Extended Bose–Hubbard model on the honeycomb lattice at fixed chemical potential: moment bootstrap

Each site of the infinite honeycomb lattice holds any number of bosons, n = b†b. A site has 3 neighbours.
H = −Σ_⟨ij⟩ (b_i†b_j + h.c.) + ½ Σ_⟨ij⟩ n_i n_j + (5/2) Σ n_i(n_i − 1) − 2 Σ n_i.
Bound e, the lowest energy per site over all particle numbers.

Bounds and proved ranges are rounded outwards (lower ends down, upper ends up). Gaps come from the rounded bounds.

For a first lower bound, dropping (b_i − b_j)†(b_i − b_j) ≥ 0 and n_i n_j ≥ 0 from every bond leaves (5/2)n(n − 1) − 5n on each site. For n = 0, 1, 2, … this convex function starts 0, −5, −5, 0, so e ≥ −5.

Trial states give the upper bounds −2.606 from a mean-field product with ⟨n⟩ = 0.98 and |⟨b⟩| = 0.91; −2.678 from a product of clusters of 4 sites.

The bootstrap works with the moments of a large periodic lattice's ground state, which stays a ground state when averaged over the space group, complex conjugation and the global phase. Let 1 be a neighbour of site 0, and average over the choices. Then
e = −2⟨n⟩ + (5/2)⟨b†²b²⟩ − 3⟨b₀†b₁⟩ + ¾⟨n₀n₁⟩.
Minimizing this under constraints that the ground state obeys gives a lower bound. For any operators O, the matrix ⟨O†O′⟩ is positive (positivity), and ⟨[H, O]⟩ = 0 (stationarity). As no O can lower the energy, the matrix G(O, O′) = ½⟨O†[H, O′] + O′†[H, O]⟩ is positive too (stability). For example,
G(b, b) = 2⟨n⟩ − 5⟨b†²b²⟩ + 3⟨b₀†b₁⟩ − (3/2)⟨n₀n₁⟩
G(b†, b†) = −2 + (19/2)⟨n⟩ + 5⟨b†²b²⟩ − 3⟨b₀†b₁⟩ + (3/2)⟨n₀n₁⟩
G(n, n) = 3⟨b₀†b₁⟩
G(b², b²) = −⟨b†²b²⟩ − 10⟨b†³b³⟩ + 6⟨b₀†²b₀b₁⟩ − 3⟨b₀†²b₁†b₀²b₁⟩
G(b†b², b†b²) = −3⟨b†²b²⟩ − 13⟨b†³b³⟩ − 5⟨b†⁴b⁴⟩ + 6⟨b₀†²b₀b₁⟩ − (3/2)⟨b₀†²b₁†b₀²b₁⟩ + 3⟨b₀†³b₀²b₁⟩ − (3/2)⟨b₀†³b₁†b₀³b₁⟩
G(b†², b†²) = 2 + 70⟨n⟩ + 61⟨b†²b²⟩ + 10⟨b†³b³⟩ − 12⟨b₀†b₁⟩ + 12⟨n₀n₁⟩ − 6⟨b₀†²b₀b₁⟩ + 3⟨b₀†²b₁†b₀²b₁⟩
G(b, b†b²) = −3⟨b†²b²⟩ − 5⟨b†³b³⟩ + 3⟨b₀†²b₀b₁⟩ − (3/2)⟨b₀†²b₁†b₀²b₁⟩

The first rung is positivity for the operators 1, b₀², b₀³, and b, b† and n on site 0 and its 3 neighbours. Later rungs add stationarity and stability, which grow with the moments in use, and these groups of operators with their adjoints (not counting any that the first rung has):
hops (24 operators): b_i†b_j, n_j on bonds with an end within one step
far (30 operators): b within three steps
two-step (18 operators): b_i†b_k for two-step paths that contain site 0
cubics (104 operators): b_i, n_i b_i, n_i b_j, b_i†b_j² on the hops' bonds
pairs (37 operators): b_i², b_i b_j there
quartics (55 operators): b_i†²b_i², b_i†²b_i b_j, n_i n_j there
integers: ⟨O†(n₀ − m)(n₀ − m − 1)O′⟩ is positive, for m = 0…3 and O of degree 2 or less
Each dual certificate is checked in interval arithmetic. Its residual is controlled by a priori bounds ⟨b†ᵏbᵏ⟩ ≤ 2.0, 2.0, 1.7, 1.9, … for k = 1, 2, …, which follow from G(bᵏ, bᵏ) ≥ 0.

Each row keeps the earlier constraints. Where there was a choice, the first column shows the gap that each candidate would leave, and the best was taken. Gaps to −2.678 are relative to the size of the best trial state's hopping energy, which is 2.51.
gap if added | added | moments | largest matrix | e ≥ | gap | seconds (other candidates excluded)
– | first rung | 7 | 5 | −4.327 | 66% | 0.03
– | stationarity and stability | 15 | 5 | −4.327 | 66% | 0.02
hops 15%, far 66%, two-step 38%, cubics 21%, pairs 66%, quartics 63%, integers 63% | hops | 159 | 29 | −3.047 | 15% | 0.1
far 15%, two-step 13%, cubics 10%, pairs 11%, quartics 9.4%, integers 15% | quartics | 390 | 84 | −2.915 | 9.4% | 0.6
far 9.4%, two-step 8.2%, cubics 7.9%, pairs 9.2%, integers 8.8% | cubics | 1637 | 84 | −2.876 | 7.9% | 11
far 7.5%, two-step 7.1%, pairs 7.8%, integers 7.7% | two-step | 1910 | 102 | −2.857 | 7.1% | 17
far 6.8%, pairs 7.1%, integers 7.1% | far | 2091 | 102 | −2.848 | 6.8% | 19
pairs 6.7%, integers 6.7% | integers | 2164 | 102 | −2.845 | 6.7% | 20
– | pairs | 2284 | 102 | −2.844 | 6.6% | 23
The last rung has 113 stationarity equations. Its gap is 10%* without quartics, 9.8% without stability, 8.4% without hops, 7.6% without cubics, 7.4% without two-step, 7.1% without far, 6.8% without stationarity, 6.7% without integers and 6.7% without pairs. An asterisk means that the solver stalled short of the optimum, and the entry is the best that was certified with those constraints or some of them.

Some optimal moments of the first and last rungs follow. They are uncertified, and quantities at an optimum use their unrounded values. Extremizing a moment on the last rung, with the energy held below the best trial state's, proves a range for it. A dash marks a first-rung moment that isn't in e, or a range that wasn't calculated.
moment | first rung | last rung | proved range
⟨n⟩ | 1.15 | 1.01 | 0.88 to 1.10
⟨b†²b²⟩ | 0.18 | 0.44 | 0.27 to 0.55
⟨b₀†b₁⟩ | 1.15 | 0.87 | 0.69 to 0.94
⟨n₀n₁⟩ | 1.331 | 0.909 | –
⟨b†³b³⟩ | – | 0.081 | –
At the last optimum, G(b, b†b²)² ≤ G(b, b) G(b†b², b†b²) reads 0.465² ≤ 1.07 × 0.991. The bounds leave open whether the density is exactly 1. In all, −2.844 ≤ e ≤ −2.678. Fitted to the last rung's moments, the operator A ≈ b₀ + 0.79n₀b₀ − 0.5 Σ_j b_j + 0.033n₀ Σ_j b_j − 0.054 Σ_j n_j b_j has ⟨A†A⟩ = 0.0061 before rounding, against 1.0 for its first term alone, so its square is a nearly tight constraint.

With stationarity, stability, hops, quartics and cubics added, at other chemical potentials:
coefficient of Σ n | e ≥ | trial state's e | ⟨n⟩
1/2 | −0.87 | −0.73 | 0.44 to 0.71
−3/4 | −1.75 | −1.57 | 0.65 to 0.92
−13/4 | −4.26 | −4.04 | 1.05 to 1.32
−9/2 | −5.89 | −5.65 | 1.25 to 1.52